Nine particles with softened gravity: the lowest level of each permutation symmetry

Nine particles of equal mass move in the three-dimensional continuum at zero total momentum, with H = Σpᵢ²/2m + Σv(rᵢⱼ) over 36 pairs and v(r) = −erf(r)/r. Units are ħ = m = 1. Functions of their positions are sorted by Young diagrams, from the symmetric [9] to the antisymmetric [1,1,1,1,1,1,1,1,1]. Bound the bottom E of the spectrum for each diagram with at most four rows. Which orderings follow?

Bounds and ranges are rounded outwards (lower ends down, upper ends up). Gaps come from the printed numbers.

Pairs. At zero total momentum H is the sum over pairs of ap² + v with a = 2/9 (Hall–Post), so an even pair is above that operator's lowest even level, and an odd pair above its lowest odd one (0 if there is none). These are at least −0.4988 and −0.2499. On average, even pairs outnumber odd ones by the diagram's content, Σ(column − row).
Stars. H is also half the sum, over each choice of a central particle, of the others moving independently around it in ap² + v with a = 1/8 (Lévy-Leblond). They must fill its levels as if each column of the diagram were one kind of fermion. Let Fₙ be the sum of the lowest n states; labels such as 1p count the levels within a partial wave. A column of length n then contributes [(9 − n)Fₙ + nFₙ₋₁]/2. The lowest states are at or above −0.6146 (1s) and −0.3717 (1p ×3).
diagram | content | even, odd pairs | pairs: E ≥
[9] | 36 | 36, 0 | −17.96
[8,1] | 27 | 31.5, 4.5 | −16.84
[7,2] | 20 | 28, 8 | −15.97
[7,1,1] | 18 | 27, 9 | −15.72
[6,3] | 15 | 25.5, 10.5 | −15.35
[6,2,1] | 12 | 24, 12 | −14.97
[6,1,1,1] | 9 | 22.5, 13.5 | −14.60
[5,4] | 12 | 24, 12 | −14.97
[5,3,1] | 8 | 22, 14 | −14.48
[5,2,2] | 6 | 21, 15 | −14.23
[5,2,1,1] | 4 | 20, 16 | −13.98
[4,4,1] | 6 | 21, 15 | −14.23
[4,3,2] | 3 | 19.5, 16.5 | −13.85
[4,3,1,1] | 1 | 18.5, 17.5 | −13.61
[4,2,2,1] | −1 | 17.5, 18.5 | −13.36
[3,3,3] | 0 | 18, 18 | −13.48
[3,3,2,1] | −3 | 16.5, 19.5 | −13.11
[3,2,2,2] | −6 | 15, 21 | −12.73
Stars beat pairs for none of these; for [3,2,2,2] they give 5 F₄ + 4 F₃ + 4 F₁ ≥ −16.54.

Upper bounds come from one determinant for each column, a product that has exactly that symmetry because the columns fill nested sets of oscillator orbitals, the lowest being exp(−r²/2s), filled in the order x, y, z, xx, xy, xz, yy, …. With Q quanta, their internal kinetic energy is (Q + 12)/2s, and their potential energy is a sum of Talmi integrals Iₖ, the means of v in the densities r²ᵏ exp(−r²/2s). As v is concave in r², any tangent α + λr² lies above it, and that solvable problem bounds E from the same side (envelope theory). The gap to the best lower bound is relative to the size of the lower bound.
diagram | Q | ⟨V⟩ | s | E ≤ | envelope: E ≤ | gap
[9] | 0 | 36I₀ | 0.776 | −17.69 | −15.30 | 1.5%
[8,1] | 1 | (63/2)I₀ + (9/2)I₁ | 0.832 | −16.42 | −13.79 | 2.5%
[7,2] | 2 | (111/4)I₀ + (15/2)I₁ + (3/4)I₂ | 0.894 | −15.23 | −12.39 | 4.6%
[7,1,1] | 2 | 27I₀ + 9I₁ | 0.892 | −15.19 | −12.39 | 3.4%
[6,3] | 3 | (99/4)I₀ + 9I₁ + (9/4)I₂ | 0.962 | −14.13 | −11.11 | 7.9%
[6,2,1] | 3 | (47/2)I₀ + (23/2)I₁ + I₂ | 0.959 | −14.06 | −11.11 | 6.1%
[6,1,1,1] | 3 | (45/2)I₀ + (27/2)I₁ | 0.956 | −14.00 | −11.11 | 4.1%
[5,4] | 4 | (45/2)I₀ + 9I₁ + (9/2)I₂ | 1.04 | −13.11 | −9.94 | 12%
[5,3,1] | 4 | (83/4)I₀ + (25/2)I₁ + (11/4)I₂ | 1.03 | −13.01 | −9.94 | 10%
[5,2,2] | 4 | 20I₀ + 14I₁ + 2I₂ | 1.03 | −12.96 | −9.94 | 8.9%
[5,2,1,1] | 4 | (77/4)I₀ + (31/2)I₁ + (5/4)I₂ | 1.03 | −12.92 | −9.94 | 7.6%
[4,4,1] | 5 | (75/4)I₀ + 12I₁ + (21/4)I₂ | 1.12 | −12.04 | −8.90 | 15%
[4,3,2] | 5 | (35/2)I₀ + (29/2)I₁ + 4I₂ | 1.12 | −11.96 | −8.90 | 14%
[4,3,1,1] | 5 | (67/4)I₀ + 16I₁ + (13/4)I₂ | 1.11 | −11.92 | −8.90 | 12%
[4,2,2,1] | 5 | 16I₀ + (35/2)I₁ + (5/2)I₂ | 1.11 | −11.87 | −8.90 | 11%
[3,3,3] | 6 | 15I₀ + 15I₁ + 6I₂ | 1.21 | −11.00 | −7.97 | 18%
[3,3,2,1] | 6 | (55/4)I₀ + (35/2)I₁ + (19/4)I₂ | 1.2 | −10.93 | −7.97 | 17%
[3,2,2,2] | 6 | (51/4)I₀ + (39/2)I₁ + (15/4)I₂ | 1.2 | −10.87 | −7.97 | 15%

What follows. The bounds order 84 of the 153 pairs of diagrams, through chains of these steps: [9] is below [8,1]; [8,1] is below [7,2], [7,1,1] and [6,3]; [7,2] and [7,1,1] are below [6,2,1], [6,1,1,1], [5,4], [5,3,1], [5,2,2] and [4,4,1]; [6,3], [6,2,1] and [6,1,1,1] are below [5,2,1,1], [4,3,2], [4,3,1,1], [4,2,2,1], [3,3,3] and [3,3,2,1]; [5,4], [5,3,1], [5,2,2] and [5,2,1,1] are below [3,2,2,2]. Among them are [7,1,1] < [5,4], [6,1,1,1] < [4,3,2] and [6,1,1,1] < [3,3,3], where neither diagram comes from the other by moving boxes downwards. The step from [9] to [8,1] costs between 0.85 and 1.54.